A spin glass with local fields on the square lattice, repeating every 20 sites

The infinite square lattice consists of the integer points (x, y), with metric R² = x² + y². Spins σ = ±1 have H = −Σ J σσ′ − Σ η σ, with bonds on the pairs at R² = 1. The couplings have periods (5,0) and (0,4). Counting x from 0 along each row, the rows y = 0 to 3 of a cell are abcde, fghij, klmno, pqrst. Two letters name a bond, which may cross into the next cell. Unless listed, J = 1 and η = 0.

Sample 1: J = −1 on bc, ds, et, hm, qr; η = −1 on i; η = 1 on d, l, r; η = −2 on f, g, h, o; η = 2 on a, s.
Sample 2: J = −1 on ae, fg, fj, hm, kp, lm, mr, qr; η = −1 on a; η = 1 on l, r; η = −2 on b, c, g; η = 2 on j.
Sample 3: J = −1 on ab, ap, cr, hm, no, pt; η = −1 on m; η = 1 on b, f, g, s; η = −2 on a, l, p, t; η = 2 on c, n.
Sample 4: J = −1 on bc, bg, di, gh, ij, in, ko, ns, pq, pt; η = −1 on b, l; η = 1 on j, o; η = −2 on e, i, m; η = 2 on d, n, s.

Bound each sample's ground-state energy per cell, E₀, over all configurations of the infinite lattice.

Per cell, E = −S + 2W, where S is the sum of the strengths |J| and |η|, and W is that sum over the broken (positive) terms. A loop with a negative product of J, or a path [a…b] with a negative product of J and its two end fields, must break one of these terms. If such loops and paths are weighted so that those through each term add to at most its strength, their total weight is at most W. Those tried here repeat no letter, paths have at most 6 terms, and loops must close in the infinite lattice.

Sample 1 has S = 56. Its shortest candidates have 3 terms ([af], [di], [ds], [gl]), and the best weights give W ≥ 3. Breaking af, gl, d in every cell (a single letter is a field) would pay for these, but gives aetp no break. Allowing up to 4, 5, 6 terms (24, 76, 212 candidates) gives 10, 43/4, 11.
The certificate puts weight 1 on [af], [di], [gl], bchg, cdsr, hinm, lmrq, [ots], [ons], [apkf], abqpte. So E₀ ≥ −56 + 2·11 = −34.
Setting σ = +1 only on m, r, s breaks bc, cr, et, lm, mn, ns, st, a, d, l, so W = 11 and E₀ = −34. The shortest loops and paths proved 27% of W. A ground state can break terms with spare strength only at zero density, and here these are de, ej, fg, fj, ij, jo, kl, ko, g, h, r.

Sample 2 has S = 51. Its shortest candidates have 3 terms ([cr], [gl]), and the best weights give W ≥ 2. Breaking cr, gl in every cell would pay for these, but gives abgf no break. Allowing up to 4, 5 terms (18, 46 candidates) gives 7, 9.
The certificate puts weight 1 on [cr], [gl], abgf, aetp, fjok, klqp, mnsr, [cdej], [ghij]. So E₀ ≥ −51 + 2·9 = −33.
Setting σ = −1 only on a, b, c, f, g, h, l, p, q breaks cd, cr, fg, fk, hi, kl, mr, pt, l, so W = 9 and E₀ = −33. The shortest loops and paths proved 22% of W. Strength is spare on bc, bq, ch, di, ds, hm, in, lm, no, ot, qr, st, a, b.

Sample 3 has S = 57. Its shortest candidates have 3 terms ([af], [ap], [gl], [mn], [pt], [st]), and the best weights give W ≥ 6. Breaking af, ap, gl, mn, pt, st in every cell would pay for these, but gives bcrq no break. Allowing up to 4, 5 terms (29, 89 candidates) gives 10, 11.
The certificate puts weight 1 on [ap], [gl], [mn], [st], abgf, ijon, kotp, [bqp], [fkl], [crsn], [cdet]. So E₀ ≥ −57 + 2·11 = −35.
Setting σ = +1 only on b, c, d, g, h, i, n, s breaks ap, bq, de, fg, gl, ij, mn, pt, rs, st, f, so W = 11 and E₀ = −35. The shortest loops and paths proved 55% of W. Strength is spare on ae, bc, ch, di, ds, ej, fj, gh, hi, hm, lm, lq, mr, qr, a.

Sample 4 has S = 56. Its shortest candidates have 3 terms ([de], [ej], [mn], [ns]), and the best weights give W ≥ 4. Breaking de, ej, mn, ns in every cell would pay for these, but gives abgf no break. Allowing up to 4 terms (30 candidates) gives 12.
The certificate puts weight 1 on [de], [ej], [mn], [ns], abgf, aetp, bcrq, cdih, fjok, ghml, klqp, [mrs]. So E₀ ≥ −56 + 2·12 = −32.
Setting σ = +1 only on c, d, j, n, o, r, s, t breaks bg, ch, de, ej, et, fj, gh, mn, mr, ns, pq, qr, so W = 12 and E₀ = −32. The shortest loops and paths proved 33% of W. Strength is spare on ds, ij, in, no, ot, st, b, d, i, l, o.

All this took 0.3 s, with the cell's loops and paths already listed.